Critical couplings of the soft-core van der Waals potential, from Birman–Schwinger traces

In the continuum in three dimensions, H = −∇² − g v(r) (ħ = 1, mass ½), with v(r) = 1/(1 + r⁶). Bound states with ℓ = 0 appear at couplings g₁ < g₂ < …. Bound the first two from the sums Tₙ = Σⱼ gⱼ⁻ⁿ, then repeat for ℓ = 1 and for ℓ = 2.

Bounds are rounded outwards (lower ones down, upper ones up). Percentages come from the printed numbers.

At zero energy the radial function is f, with f″ + 2f′/r = −g v f and f(0) = 1. It decays when the Jost function D(g) = f(∞) vanishes. Expanding f = Σ(−g)ⁿfₙ gives f₀ = 1 and fₙ₊₁(r) = ∫₀^r s v(s) [1 − s/r] fₙ(s) ds, and these nested integrals were enclosed with piecewise Taylor polynomials in 1.3 s. With D = Σ(−g)ⁿdₙ:

d₁ = ∫ r v dr ≈ 0.6045998
d₂ ≈ 0.07466996, d₃ ≈ 0.003990058, d₄ ≈ 0.0001193481, d₅ ≈ 2.284947×10⁻⁶

Decimals are shown rounded, and later steps use unrounded values. D is the determinant Π(1 − g/gⱼ) of a positive kernel, so T₁ = d₁, T₂ = d₁T₁ − 2d₂, and so on by Newton's identities:

T₂ ≈ 0.3655409 − 0.1493399 ≈ 0.2162010
T₃ ≈ 0.13071506 − 0.04514544 + 0.01197017 ≈ 0.09753979
T₄ ≈ 0.0589725385 − 0.0161437190 + 0.0024123879 − 0.0004773925 ≈ 0.04476381
T₅ ≈ 0.02058282

Positivity means Tₙ^(−1/n) < g₁ < Tₙ₋₁/Tₙ. By Bonferroni's inequalities, the first zero of D cut off at order n is a lower bound for odd n and an upper one for even n. A validated node count gives 2.17421553 < g₁ < 2.17421554, and brackets give each printed bound's relative error, from the middle of that interval.

n | Tₙ^(−1/n) | Tₙ₋₁/Tₙ | zero at order n
1 | 1.65 (24%) | none | 1.65 (24%)
2 | 2.150 (1.1%) | 2.80 (29%) | 2.32 (6.7%)
3 | 2.1723 (0.088%) | 2.217 (2.0%) | 2.1666 (0.35%)
4 | 2.17404 (0.0081%) | 2.1790 (0.22%) | 2.17455 (0.015%)
5 | 2.174197 (0.00085%) | 2.17482 (0.028%) | 2.1742060 (0.00044%)

Four traces also define a 2×2 Ritz problem, (T₁ − gT₂)(T₃ − gT₄) = (T₂ − gT₃)², or g² − 36.44583g + 74.58520 = 0. Its roots G₁ ≈ 2.17644 and G₂ ≈ 34.269 give g₁ ≤ 2.1765, 2.1 times closer than T₃/T₄, and g₂ ≤ 34.3. Taking G₂⁻⁴ ≈ 7.25×10⁻⁷ out of T₄ raises that trace's bound from 2.174043 to g₁ ≥ 2.174052, which removes 5.2% of its error. Taking G₁⁻² ≈ 0.21111 out of T₂ gives g₂ ≥ 14.0, which is 15% below the node count's g₂ ≈ 16.422.

For ℓ = 1, the kernel is [1 − (s/r)³]/3:
d₁ = ∫ r v dr/3 ≈ 0.2015333
d₂ ≈ 0.01405356, d₃ ≈ 0.0005034529, d₄ ≈ 0.00001103669
T₂ ≈ 0.04061566 − 0.02810712 ≈ 0.01250854
T₃ ≈ 0.00252088699 − 0.00283225934 + 0.00151035883 ≈ 0.001198986
T₄ ≈ 0.0002416357 − 0.0001757895 + 0.0001014625 − 0.00004414676 ≈ 0.0001231619
Then g² − 95.36855g + 826.8552 = 0, so 9.492 ≤ g₁ ≤ 9.65 and, from T₂, 23.8 ≤ g₂ ≤ 85.8.

For ℓ = 2, the kernel is [1 − (s/r)⁵]/5:
d₁ = ∫ r v dr/5 ≈ 0.1209200
d₂ ≈ 0.005825044, d₃ ≈ 0.0001557799, d₄ ≈ 2.679399×10⁻⁶
T₂ ≈ 0.014621636 − 0.011650089 ≈ 0.002971547
T₃ ≈ 0.0003593194 − 0.0007043641 + 0.0004673396 ≈ 0.0001222949
T₄ ≈ 0.000014787889 − 0.000017309395 + 0.000018836895 − 0.000010717597 ≈ 5.597792×10⁻⁶
Then g² − 186.8096g + 3550.383 = 0, so 20.55 ≤ g₁ ≤ 21.48 and, from T₃, 36.0 ≤ g₂ ≤ 166.

In these two cases node counts give g₁ ≈ 9.5140 and 20.725, and g₂ ≈ 31.362 and 50.122, so g₂/g₁ goes from 7.55 to 3.30 and 2.42. Bargmann's 1/T₁ now falls short of g₁ by 48% and 60%, and T₂^(−1/2) by 6.0% and 11%. These intervals don't order the second ℓ = 0 level and the first ℓ = 2 level, which the node count puts at g ≈ 16.422 and 20.725.